Four protons and five neutrons in the 0f7/2 shell with a hexadecapole force: bounds on the lowest I = 5/2, T = 1/2 level

Four protons and five neutrons occupy one j = 7/2 orbit, a finite basis of 16 states. In MeV,
H = −n₀ − 0.37 n₁ + 0.33 n₂ + 0.44 n₃ − 0.11 n₄ − 0.45 n₅ + 0.33 n₆ − 0.07 n₇,
where n_J counts the pairs of angular momentum J = 0, …, 7 (isospin 1 for even J, 0 for odd). The pair energies are those of a pure hexadecapole–hexadecapole attraction, rounded. Bound E, the lowest of the 16 levels with total spin I = 5/2 and isospin T = 1/2.

Bounds are rounded outwards (lower ones down, upper ones up), and the certificate's collected terms down. Gaps and percentages come from the printed numbers.

⟨H⟩ depends only on the mean n_J ≥ 0, so minimizing it under any conditions that every state obeys bounds E from below. There are 9·8/2 = 36 pairs, so E ≥ 36·(−1) = −36. Written as a sum over pairs, T² fixes Y = n₀ + n₂ + n₄ + n₆ at T(T + 1)/2 + 3·9·7/8 = 24. Likewise I² fixes X = 2 n₁ + 6 n₂ + 12 n₃ + 20 n₄ + 30 n₅ + 42 n₆ + 56 n₇ at I(I + 1) + 9·7·j(j + 1) = 35/4 + 3969/4 = 1001. These sum rules give −14.43, at n₀ = 97/6, n₆ = 47/6 and n₇ = 12.

The square of the rank-k multipole operator (k = 2, …, 7) can't be negative. Recoupled into pairs, it is G_k = 9 + 2 Σ R_k(J) n_J ≥ 0, with R_k(J) = −8(−1)^J{7/2 7/2 J; 7/2 7/2 k} (a 6j symbol). The isovector one (k ≥ 1) is G′_k = 27 + 2 (Σ_(J even) − 3 Σ_(J odd)) R_k(J) n_J ≥ 0. The seven holes form pairs too. In a channel of w = 2J + 1 (singlet) or 3(2J + 1) (triplet) states, reordering the operators counts h_J = n_J + w(1 − 2·9/16) ≥ 0 of them, so n₀ ≥ 3/8, n₁ ≥ 3/8, n₂ ≥ 15/8, n₃ ≥ 7/8, n₄ ≥ 27/8, n₅ ≥ 11/8, n₆ ≥ 39/8 and n₇ ≥ 15/8. The SO(5) quasi-spin Casimir gives n₀ = [(9 − v)(13 − v)/4 + t(t + 1) − 3/4]/8 at seniority v and reduced isospin t. State counting allows (v, t) = (3, 3/2), (3, 1/2), (5, 3/2), (5, 1/2) and (7, 1/2), with n₀ = 9/4, 15/8, 11/8, 1 and 3/8, so n₀ ≤ 9/4.

Of these 22 inequalities the minimum violates 13. Each step imposes the violated one that raises the bound most. Only the closest runners-up are named, and bounds come from the unrounded minima.
1. Imposing n₀ ≤ 9/4 gives E ≥ −7.04, at n₀ = 9/4, n₄ = 87/4, n₅ = 53/13 and n₇ = 103/13. In its place, G₇ (which was −23) would give −7.53, G₅ (which was −25) would give −7.66 and G′₁ (which was −56) would give −10.66.
2. Imposing n₂ ≥ 15/8 gives E ≥ −5.83, at n₀ = 9/4, n₂ = 15/8, n₄ = 159/8, n₅ ≈ 3.07 and n₇ ≈ 8.93. In its place, G₅ (which was −12) would give −5.88, n₃ ≥ 7/8 would give −6.03 and G′₅ (which was −6.5) would give −6.36.
3. Imposing n₃ ≥ 7/8 gives E ≥ −4.82, at n₀ = 9/4, n₂ = 15/8, n₃ = 7/8, n₄ = 159/8, n₅ ≈ 1.59 and n₇ = 124/13. In its place, G₅ (which was −8.7) would give −4.99.
4. G₅ = 9 − (6006 n₀ + 286 n₁ − 3146 n₂ + 78 n₃ + 2678 n₄ − 2178 n₅ + 742 n₆ − 98 n₇)/3003 is −9.82 there. Imposing G₅ ≥ 0 gives E ≥ −3.87, at n₀ = 9/4, n₂ = 15/8, n₃ = 7/8, n₄ = 571/48, n₅ ≈ 8.338, n₆ = 383/48 and n₇ ≈ 2.787. In its place, G′₁ (which was −36) would give −4.06.
5. G′₅ = 27 − (6006 n₀ − 858 n₁ − 3146 n₂ − 234 n₃ + 2678 n₄ + 6534 n₅ + 742 n₆ + 294 n₇)/3003 is −6.46 there. Imposing G′₅ ≥ 0 gives E ≥ −3.16, at n₀ = 9/4, n₂ ≈ 3.32, n₃ = 7/8, n₄ ≈ 12.29, n₅ ≈ 6.01, n₆ ≈ 6.14 and n₇ ≈ 5.12. In its place, G₂ (which was −4.1) would give −3.46.
6. G′₁ = 27 − (126 n₀ − 354 n₁ + 102 n₂ − 234 n₃ + 46 n₄ − 18 n₅ − 42 n₆ + 294 n₇)/63 is −6.68 there. Imposing G′₁ ≥ 0 gives E ≥ −3.04, at n₀ = 9/4, n₁ ≈ 0.4472, n₂ ≈ 2.991, n₃ = 7/8, n₄ ≈ 11.631, n₅ ≈ 6.088, n₆ ≈ 7.128 and n₇ = 179/39. In its place, n₁ ≥ 3/8 would give −3.06.
Now all 22 hold, and n₂ ≥ 15/8 is no longer tight. For a certificate, subtract the conditions with rounded multipliers, collect terms, and give all 36 pairs the lowest coefficient:
H ≥ H − 0.33 (9/4 − n₀) − 0.7687 h₃ − 0.1517 G₅ − 0.1547 G′₅ − 0.01861 G′₁ − 0.504 (Y − 24) − 0.009839 (X − 1001)
≥ 15.8302 − 0.5240 n₀ − 0.5241 n₁ − 0.5239 n₂ − 0.5241 n₃ − 0.5240 n₄ − 0.5240 n₅ − 0.5240 n₆ − 0.5240 n₇
≥ 15.8302 − 36·0.5241 ≥ −3.04.
Leaving out one group at a time, the linear program falls to −3.71 without the hole pairs, to −3.57 without the odd-rank G_k, to −3.33 without seniority and to −3.32 without the G′_k, and can spare the even-rank G_k.

Trial states in this sector bound E from above. One of greatest G₂, with n_J ≈ 1.95, 1.50, 5.99, 2.26, 6.38, 2.34, 9.67, 5.91, gives E ≤ 1.49. The best I = 5/2, T = 1/2 vector in 279 determinants (80 ms), with n_J ≈ 1.49, 1.19, 4.02, 1.82, 9.46, 4.59, 9.03, 4.40, gives E ≤ −0.23. The best vector's excess of 2.81 MeV over −3.04 comes from the certificate's terms (multiplier times value in the unrounded state), led by 0.1547·7.63 for G′₅ (42%), 0.7687·0.943 for h₃ (26%), 0.1517·2.89 for G₅ (16%), 0.33·0.762 for (9/4 − n₀) (9%) and 0.01861·10.8 for G′₁ (7%).

For O of the form a†a†a† (T1) or a†a†a (T2), the three-body terms of O†O + OO† ≥ 0 cancel, which leaves 37 matrix conditions on the n_J, of size ≤ 8. Step 6 violates 19, above all T2 at rank 5/2 and isospin 1/2. That one implies −49 n₀ + 136 n₁ + 53 n₂ + 141 n₃ − 28 n₄ − 12 n₅ − n₆ − 12 n₇ ≥ 0, where step 6 has −228, and this cut alone gives −2.60. With all 37, a minimum (uncertified) has n_J ≈ 2.25, 1.52, 3.43, 0.96, 8.95, 5.38, 9.37, 4.14.
conditions | E ≥ | gap | time
sum rules | −14.43 | 626% | <1 ms
linear program | −3.04 | 124% | 2 ms
+ T1 | −2.12 | 83% | 20 ms
+ T2 | −1.87 | 72% | 40 ms
Gaps to the upper bound are shares of the 2.27 MeV of binding below 2.04, the mean energy of all T = 1/2 states. So −1.87 ≤ E ≤ −0.23 MeV, with the lower bound from the T2 row, whose own certificate isn't printed.

Nearby spins have these numbers of levels, two lower bounds and upper bound.
I | levels | linear program | + T1, T2 | E ≤
1/2 | 7 | −2.99 | −1.69 | −0.24
3/2 | 11 | −3.09 | −1.92 | −1.05
5/2 | 16 | −3.04 | −1.87 | −0.23
7/2 | 20 | −3.21 | −1.90 | −1.20
9/2 | 20 | −2.88 | −1.65 | −0.84
11/2 | 21 | −2.76 | −1.49 | −0.32
13/2 | 20 | −2.49 | −1.14 | 0.11
15/2 | 17 | −2.45 | −1.01 | −0.28
The lowest T = 1/2 level lies at or below −1.20. Run on all 16 possible spins, listed or not, the linear program leaves I ≤ 21/2 for it, the least bound among the rest being −0.93 at I = 23/2. Adding T1 and T2 leaves I ≤ 11/2, the least bound among the rest being −1.14 at I = 13/2.